Delsarte–Yudin bounds for 56 quaternionic lines on ℍP² with the Riesz repulsion 1/r⁸

N = 56 lines in quaternionic 3-space act as classical particles. Unit vectors x and y have the distance r = √(1 − |⟨x,y⟩|²). The energy E sums 1/r⁸ over all 1540 pairs, and E₀ is its minimum.

Bounds are rounded outwards (lower ones down, upper ones up). Gaps come from the printed bounds, and shares of the gap are rounded so that they add up.

With t = |⟨x,y⟩|², a pair has f(t) = 1/(1 − t)⁴. The zonal polynomials of ℍP² are P₁ = (3t − 1)/2, P₂ = (28t² − 21t + 3)/10, P₃ = (30t³ − 36t² + 12t − 1)/5, P₄ = (99t⁴ − 165t³ + 90t² − 18t + 1)/7, … By the addition theorem, each structure factor S_k = 1 + (1/28) Σ_pairs P_k(t) is a sum of squares. For h = Σ c_k P_k,
E = 1568 c₀ − 28 h(1) + Σ_pairs (f − h) + 28 Σ_(k≥1) c_k S_k,
so E₀ ≥ 1568 c₀ − 28 h(1) if h ≤ f and c₁, c₂, … ≥ 0.

Where should h touch f? The uniform moments are ⟨t^j⟩ = 1/3, 1/7, 1/14, 5/126, … If S₁ to S_m vanished, a particle's 55 partners would have Σ t^j = 56⟨t^j⟩ − 1 = 53/3, 7, 3, 11/9, … up to j = m. Rule m, the Gauss or Radau quadrature for these sums, puts w partners at each root t of a polynomial. As f's derivatives are nonnegative, its Hermite interpolant there is an h ≤ f. Each has c_k ≥ 0, and proves E₀ ≥ 28 Σ w f. The last column is the rule's own 1 + Σ w P_(m+1)(t), which no real configuration can make negative. All entries are calculated from the unrounded t and w.
m | polynomial | t (w) | f(t) | lower bound | S_(m+1)
1 | 165t − 53 | 0.321 (55) | 4.710 | 7254 | −3.7
2 | t(53t − 21) | 0 (10.41), 0.396 (44.59) | 1.000, 7.525 | 9686 | −1.4
3 | 164t² − 93t + 9 | 0.124 (21.01), 0.443 (33.99) | 1.697, 10.41 | 10903 | 1.3
At m = 4, the rule has a root outside (0, 1). Rule 3 has S₅ = 1.6, S₆ = 0.48, S₇ = 0.98, S₈ = 1.2, S₉ = 0.93, and nothing negative up to k = 16, so by duality those degrees add nothing.

For an explicit h of degree 3, round the nodes to 0.1, 0.1, 0.45, 0.45 (doubled where h is tangent). Calculated unrounded and shown to 4 decimals, f's divided differences are
order 0: 1.5242, 1.5242, 10.9282, 10.9282
order 1: 6.774, 26.8687, 79.4779
order 2: 57.4134, 150.312
order 3: 265.4244
h = 1.5242 + 6.774(t − 0.1) + 57.4134(t − 0.1)² + 265.4244(t − 0.1)²(t − 0.45)
= 0.2265 + 21.8338t − 115.1125t² + 265.4244t³
= 10.0187 + 45.4744 P₁ + 72.6417 P₂ + 44.2374 P₃.
Here f − h = (t − 0.1)²(t − 0.45)² f⁽⁴⁾(ξ)/24 ≥ 0, h(1) = 172.372 and E₀ ≥ 10882.

The best of 1000 numerical descents has, numerically, 56 inequivalent sites, with t from 0.002 to 0.534. Its verified energy gives 10903 ≤ E₀ ≤ 11266. Relative to the upper bound, the gap is 36% at degree 1, 14% at 2 and 3.2% at 3.

Of the remaining gap of 363, Σ (f − h) supplies 84.6% (all shares are uncertified, and from unrounded values). Here the trial's pairs are assigned to the relaxed optimum's nearest shell in t:
r | partners, relaxed | partners, trial | share of gap
0.746 | 34.0 | 33.36 | 53.4%
0.936 | 21.0 | 21.64 | 31.2%
The S_k supply 15.4%. Forbidding P_k at degree 3 adds the last column to the relative gap. A 0 means zero within the solvers' tolerance.
k | c_k | relaxed S_k | trial S_k | share of gap | loss
1 | 45.2 | 0 | 0.00042 | 0.1% | 75%
2 | 71.7 | 0 | 0.0027 | 1.5% | 32%
3 | 45.7 | 0 | 0.039 | 13.8% | 11%

No slack term can exceed the gap, so a ground state has every r ≥ 0.46 (by interval bounds on the last f − h; the trial's least is 0.682) and S₁ ≤ 363/(28c₁) ≤ 0.29.